Casimir inequalities for a spin-(½, ½, 1) Heisenberg strip with three sites, one triangle and one pentagon per cell

Each cell n ∈ ℤ has spins aₙ, bₙ and cₙ of lengths ½, ½ and 1 (ħ = 1), and

H = Σₙ [aₙ·bₙ + aₙ·aₙ₊₁ + aₙ·bₙ₊₁ + bₙ·cₙ + cₙ·aₙ₊₂].

Bound the ground-state energy per cell, e, in exact rationals by adding angular momenta.

Bounds and percentage ranges are rounded outwards (lower ends down, upper ends up), but a fraction's decimal after ≈ is rounded to the nearest. The gap and percentages come from the printed bounds.

Averaged over n, let x = ⟨aₙ·bₙ⟩, y = ⟨aₙ·aₙ₊₁⟩, z = ⟨aₙ·bₙ₊₁⟩, u = ⟨bₙ·cₙ⟩ and v = ⟨cₙ·aₙ₊₂⟩, so that e = x + y + z + u + v. A block here is two groups of spins, with one coupling inside each and one between them. The pairs in a group of total length A add up to [A(A + 1) − Σs(s + 1)]/2, and groups of lengths A ≥ B have a scalar product in [−B(A + 1), AB]. A block's lowest level is a linear inequality on the means, and a linear program combines these.

Single bonds give x ≥ −3/4, y ≥ −3/4, z ≥ −3/4, u ≥ −1 and v ≥ −1, so e ≥ −3/4 − 3/4 − 3/4 − 1 − 1 = −17/4 = −4.25.

Blocks of three spins:
- (a₁ + a₂ + b₂)² ≥ 3/4 (spin ½ or more) puts its three pairs' sum at or above (3/4 − 3×3/4)/2, so x + y + z ≥ −3/4 (the last optimum had −9/4).
Then e = (x + y + z) + u + v ≥ −3/4 − 1 − 1 = −11/4 = −2.75. An optimal point is x = −1/4, y = −1/4, z = −1/4, u = −1, v = −1. Such blocks of four, five or six gain nothing in x, y, z, u and v alone.

Bring in the uncoupled p = ⟨aₙ·cₙ⟩ and q = ⟨aₙ·cₙ₊₁⟩, which must cancel in the end:
- With a₁ + a₂ + c₂ of length 0, 1 or 2, 4 b₂·(a₁ + a₂ + c₂) + a₁·a₂ + a₁·c₂ + a₂·c₂ is at least 0 − 7/4 = −7/4, −4 − 3/4 = −19/4 or −6 + 5/4 = −19/4, so 4x + y + 4z + 4u + p + q ≥ −19/4.
- a₃·(c₁ + a₂) ≥ −½×(3/2 + 1), so y + v ≥ −5/4.
- With a₁ + a₂ of length 0 or 1, −c₂·(a₁ + a₂) + a₁·a₂ is at least 0 − 3/4 = −3/4 or −1 + 1/4 = −3/4, so y − p − q ≥ −3/4.
Then e = (1/4)(4x + y + 4z + 4u + p + q) + (1/2)(y + v) + (1/4)(y − p − q) + (1/2)v ≥ −19/16 − 5/8 − 3/16 − 1/2 = −5/2 = −2.5. An optimal point is x = −1/4, y = −1/4, z = −1/4, u = −3/4, v = −1, p = 1/2, q = 0.

All two-group blocks of up to six among nine consecutive spins (ordered a₁, b₁, c₁, a₂, …), with 24 unknowns, give e ≥ −2.4282 from 23 inequalities, a separate certificate that is not printed. The uncoupled p and q were picked with hindsight, by trying subsets of the means in this program's certificate.

From above, take products of blocks in which two groups at full length are coupled to their least total spin. The projection theorem gives the moments, and a bond between blocks has their product. Periods of 1, 2 and 3 cells were searched.
- Single spins, repeated every two cells: point a₁, b₁, c₂ up and c₁, a₂, b₂ down. Then x = 1/4, y = −1/4, z = −1/4, u = −1/2 and v = −1/2, so e ≤ −5/4 = −1.25.
- Pairs, repeated every two cells: couple c₁ with b₁ to total spin ½, pointing down, so that ⟨b₁·c₁⟩ = −1, ⟨cᶻ₁⟩ = −2/3 and ⟨bᶻ₁⟩ = 1/6; likewise c₂ with b₂, pointing up; point a₁ up and a₂ down. Then x = 1/12, y = −1/4, z = −1/12, u = −1 and v = −1/3, so e ≤ −19/12 ≈ −1.5833.
- Up to five spins, repeated every cell: couple b₁ + a₃ (spin 1) with c₁ to a singlet, so that, for example, ⟨b₁·c₁⟩ = −1. Then x = 0, y = 0, z = 0, u = −1 and v = −1, so e ≤ −2.

Numerically, weighted clusters of 11 spins certify e ≥ −2.257 (0.6 s for the best cluster tried), and a matrix-product state of bond dimension 32 certifies e ≤ −2.186 (1 s). The gap between the rational bounds −2.4282 (from all two-group blocks) and −2 is 0.4282, about 20% of |e| ≈ 2.186. By the numerical bounds, the rational lower bound's own error is 39 to 57% of that gap.

The matrix-product state has x = −0.120, y = −0.089, z = −0.129, u = −0.940, v = −0.908, p = 0.127 and q = 0.156 (uncertified). Its excess over −5/2 is the sum of each inequality's slack times its multiplier:

inequality | slack | multiplier | product
4x + y + 4z + 4u + p + q ≥ −19/4 | 0.188 | 1/4 | 0.047
y + v ≥ −5/4 | 0.253 | 1/2 | 0.127
y − p − q ≥ −3/4 | 0.378 | 1/4 | 0.095
v ≥ −1 | 0.092 | 1/2 | 0.046

These products, from the rounded means, add up to 0.315.